Free energy of the Ising model with couplings of both signs on the dual bow-tie lattice with two types of bond

The infinite dual bow-tie lattice has sites A, B and C in each cell (x,y). With a bare letter meaning cell 0, the bonds of type 1 are the translates of A–B, A–B(1,0), B–C and B–C(−1,0); those of type 2 are the translates of A–C(0,−1). Each site has a spin + or −, and δᵢⱼ is 1 for equal spins and 0 otherwise. The Boltzmann weight has a factor 5^δᵢⱼ for each bond of type 1 and (3/5)^δᵢⱼ for each bond of type 2. Up to a shift of the energy's zero, that is H = −ΣJσᵢσⱼ with βJ₁ = 0.805 and βJ₂ = −0.255. Z sums these weights on a box of N sites with free boundaries. Bound p = lim (ln Z)/N, which is −βf per site.

Bounds are rounded outwards (lower ones down, upper ones up). Gaps and percentages come from the printed numbers.

Label sublattices by y mod 2, and give the states +, − independent probabilities (38/39, 1/39) on A₀ and C₀; (1/39, 38/39) on A₁ and C₁; (327/328, 1/328) on B₀; (1/328, 327/328) on B₁. By Gibbs–Bogoliubov, p is at least any state's entropy plus its mean log weight, here 0.0864 + 1.2953 ln 5 + 0.0167 ln(3/5), so p ≥ 2.1625.

Order the sites by y, then x, then letter, and write the weight as a product of one factor W per site, which depends on that site and on a few earlier ones, its shield. Summing over the last site turns its W into a number R(shield), and so on backwards, so each site multiplies Z by between min R and max R. Moving a positive factor from some sites in one W to their translates in another leaves p unchanged, and can make R more even. Each site is numbered 0, and its shield 1, 2, … is the first k of its list, but always includes those before the semicolon, with which it interacts.
A: C(0,−1); C(−1,0), A(−1,0), C(1,−1), C(2,−1), C(3,−1), C(−2,0), C(4,−1), C(−3,0), C(5,−1), C(−4,0)
B: A, C(−1,0), A(−1,0); C(1,−1), C(2,−1), C(−2,0), C(3,−1), C(−3,0), C(4,−1), C(−4,0), C(5,−1)
C: B; A, C(1,−1), C(−1,0), C(2,−1), C(−2,0), C(3,−1), C(−3,0), C(4,−1), C(−4,0), C(5,−1)
Shield states are listed up to reversing all spins.

With nothing moved, only the sites that interact with site 0 matter.
A: W = (3/5)^δ₀₁, and R = 3/5 + 1 = 8/5 always.
B: W = 5^(δ₀₁ + δ₀₂ + δ₀₃), so R(+++) = 125 + 1 = 126, R(++−) = R(+−+) = R(+−−) = 25 + 5 = 30.
C: W = 5^δ₀₁, and R = 5 + 1 = 6 always.
Hence 8/5 × 30 × 6 ≤ e^(3p) ≤ 8/5 × 126 × 6, and 1.887 ≤ p ≤ 2.367.

At k = 2, move factors from 1,2 of B to 0,2 of A; 2,3 of B to 0,2 of C and 1,2 of C to 0,1 of B.
A: W = (3/5)^δ₀₁ · (5/2)^δ₀₂, so R(++) = 3/2 + 1 = 5/2, R(+−) = 3/5 + 5/2 = 31/10.
B: W = 5^(δ₀₁ + δ₀₂ + δ₀₃) · (2/5)^δ₁₂ · (5/9)^δ₂₃ · (3/2)^δ₀₁, so R(+++) = 125/3 + 2/9 = 377/9, R(++−) = 15 + 2 = 17, R(+−+) = 75/2 + 5 = 85/2, R(+−−) = 25/6 + 125/9 = 325/18.
C: W = 5^δ₀₁ · (9/5)^δ₀₂ · (2/3)^δ₁₂, so R(++) = 6 + 2/3 = 20/3, R(+−) = 5 + 9/5 = 34/5.
Hence 5/2 × 17 × 20/3 ≤ e^(3p) ≤ 31/10 × 85/2 × 34/5, and 1.882 ≤ p ≤ 2.266.

At k = 3, move factors from 2,3 of A to 0,2 of C; 1,2 of B to 0,2 of A; 1,3 of B to 0,3 of A; 2,3 of B to 0,2 of C and 1,2 of C to 0,1 of B.
A: W = (3/5)^δ₀₁ · (11/13)^δ₂₃ · (5/2)^(δ₀₂ + δ₀₃), so R(+++) = 165/52 + 11/13 = 209/52, R(++−) = R(+−+) = 3/2 + 5/2 = 4, R(+−−) = 33/65 + 275/52 = 1507/260.
B: W = 5^(δ₀₁ + δ₀₂ + δ₀₃) · (2/5)^(δ₁₂ + δ₁₃) · (5/9)^δ₂₃ · (13/8)^δ₀₁, so R(+++) = 325/18 + 4/45 = 1633/90, R(++−) = R(+−+) = 65/4 + 2 = 73/4, R(+−−) = 325/72 + 125/9 = 1325/72.
C: W = 5^δ₀₁ · (13/11)^δ₀₂ · (9/5)^δ₀₂ · (8/13)^δ₁₂, so R(+++) = R(++−) = 72/11 + 8/13 = 1024/143, R(+−+) = R(+−−) = 5 + 117/55 = 392/55.
Hence 4 × 1633/90 × 392/55 ≤ e^(3p) ≤ 1507/260 × 1325/72 × 1024/143, and 2.082 ≤ p ≤ 2.213.

Next, arbitrary moved factors are optimized for each side separately, the lower one by a local search. The upper bound is then the Markov entropy decomposition, which replaces the entropy per site by that of a site given its shield. Gaps are relative to Δ = p − 1.6810, the gain over uniformly random states, which is 0.487 at the midpoint of the best bounds.
k | shield states | p ≥ | p ≤ | gap/Δ | time
1 | 6 | 1.887 | 2.367 | 99% | 0.06 s
2 | 8 | 2.051 | 2.252 | 41% | 0.08 s
3 | 12 | 2.086 | 2.195 | 22% | 0.09 s
4 | 24 | 2.106 | 2.186 | 16% | 0.09 s
5 | 48 | 2.121 | 2.180 | 12% | 0.1 s
7 | 192 | 2.131 | 2.177 | 9.4% | 0.3 s
9 | 768 | 2.134 | 2.174 | 8.2% | 1 s
11 | 3,072 | 2.138 | 2.173 | 7.2% | 44 s

Adding C(−1,0) for A and A for C at k = 2 divides the gap by 2.4, while adding C(2,−1) for A, C(2,−1) for B and C(2,−1) for C at k = 5 removes 26% of it. No lower bound in the table beats the product state's, so the result is 2.1625 ≤ p ≤ 2.173. The Bethe approximation, 2.1659, is not excluded by the bounds. At k = 7, the upper bound is 2.367 with nothing moved, no better with one-site factors, 2.178 with pairs, no better with triples and 2.177 with four-site factors, as with all factors.

The local distribution that attains the k = 11 upper bound has, uncertified, ⟨δᵢⱼ⟩ = 0.948 on type 1 and ⟨δᵢⱼ⟩ = 0.138 on type 2, against 0.971 and 0.050 in the product state. With the weight (3/5)^(δᵢⱼ) changed to w^(δᵢⱼ), the bounds on p are these.
w | product state ≥ | k = 7 ≥ | k = 7 ≤
1/4 | 2.153 | 2.052 | 2.156
2/5 | 2.157 | 2.085 | 2.163
1/2 | 2.159 | 2.106 | 2.169
3/5 | 2.162 | 2.131 | 2.177
2/3 | 2.164 | 2.146 | 2.182
3/4 | 2.166 | 2.164 | 2.190
5/6 | 2.168 | 2.182 | 2.199